Delsarte–Yudin bounds for 96 particles on the sphere S¹⁸ with the Yukawa repulsion exp(−1.2r)/r

N = 96 classical particles lie on the unit sphere in ℝ¹⁹, and r is the chord between two. The energy E sums exp(−1.2r)/r over all 4560 pairs, and E₀ is its minimum.

Bounds are rounded outwards (lower ones down, upper ones up). Gaps come from the printed bounds, and shares of the gap are rounded so that they add up.

Write exp(−1.2r)/r as f(t), with t = x·y = 1 − r²/2. The zonal polynomials of S¹⁸ are P₁ = t, P₂ = (19t² − 1)/18, P₃ = (7t³ − t)/6, P₄ = (161t⁴ − 42t² + 1)/120, … By the addition theorem, each structure factor S_k = 1 + (1/48) Σ_pairs P_k(t) is a sum of squares. For h = Σ c_k P_k,
E = 4608 c₀ − 48 h(1) + Σ_pairs (f − h) + 48 Σ_(k≥1) c_k S_k,
so E₀ ≥ 4608 c₀ − 48 h(1) if h ≤ f and c₁, c₂, … ≥ 0.

Where should h touch f? The uniform moments are ⟨t^j⟩ = 0, 1/19, 0, 1/133, … If S₁ to S_m vanished, a particle's 95 partners would have Σ t^j = 96⟨t^j⟩ − 1 = −1, 77/19, −1, −37/133, … up to j = m. Rule m, the Gauss or Radau quadrature for these sums, puts w partners at each root t of a polynomial. As f's derivatives are nonnegative, its Hermite interpolant there is an h ≤ f. Each has c_k ≥ 0, and proves E₀ ≥ 48 Σ w f. The last column is the rule's own 1 + Σ w P_(m+1)(t), which no real configuration can make negative. All entries are calculated from the unrounded t and w.
m | polynomial | t (w) | f(t) | lower bound | S_(m+1)
1 | 95t + 1 | −0.011 (95) | 0.1277 | 582.4 | −4.3
2 | (t + 1)(893t − 29) | −1 (3.96), 0.032 (91.04) | 0.04536, 0.1354 | 600.4 | −3.4
3 | 722t² + 171t − 29 | −0.351 (25.48), 0.114 (69.52) | 0.08461, 0.1521 | 611.166 | 0.91
At m = 4 the rule needs w = −1.9 at t = −1. Rule 3 has S₅ = 1.4, S₆ = 1.0, S₇ = 0.88, S₈ = 1.0, S₉ = 1.0, and nothing negative up to k = 16, so by duality those degrees add nothing.

For an explicit h of degree 3, round the nodes to −0.35, −0.35, 0.1, 0.1 (doubled where h is tangent). Calculated unrounded and shown to 6 decimals, f's divided differences are
order 0: 0.084718, 0.084718, 0.148992, 0.148992
order 1: 0.093246, 0.142831, 0.216036
order 2: 0.110189, 0.162677
order 3: 0.116641
h = 0.084718 + 0.093246(t + 0.35) + 0.110189(t + 0.35)² + 0.116641(t + 0.35)²(t − 0.1)
= 0.129423 + 0.176502t + 0.180173t² + 0.116641t³
= 0.138906 + 0.193165 P₁ + 0.17069 P₂ + 0.099978 P₃.
Here f − h = (t + 0.35)²(t − 0.1)² f⁽⁴⁾(ξ)/24 ≥ 0, h(1) = 0.60274 and E₀ ≥ 611.14.

The best of 244 numerical descents has, numerically, 11 kinds of site, with t from −0.455 to 0.350. Its verified energy gives 611.166 ≤ E₀ ≤ 611.434. Random positions average 640.30, so the correlation energy (the amount that the upper bound saves) is 28.87. Relative to the correlation energy, the gap is 101% at degree 1, 38% at 2 and 0.93% at 3.

Of the remaining gap of 0.268, Σ (f − h) supplies 82.4% (all shares are uncertified, and from unrounded values). Here the trial's pairs are assigned to the relaxed optimum's nearest shell in t:
r | partners, relaxed | partners, trial | share of gap
1.331 | 69.5 | 70.08 | 59.9%
1.644 | 25.5 | 24.92 | 22.5%
The S_k supply 17.6%. Forbidding P_k at degree 3 adds the last column to the relative gap. A 0 means zero within the solvers' tolerance.
k | c_k | relaxed S_k | trial S_k | share of gap | loss
1 | 0.194 | 0 | 1.2×10⁻¹¹ | under 0.1% | 858%
2 | 0.173 | 0 | 0.00098 | 3.1% | 99%
3 | 0.103 | 0 | 0.0078 | 14.5% | 37%

No slack term can exceed the gap, so a ground state has every r ≥ 0.64 (by interval bounds on the last f − h; the trial's least is 1.140) and S₁ ≤ 0.268/(48c₁) ≤ 0.029, or |Σx| ≤ 1.7.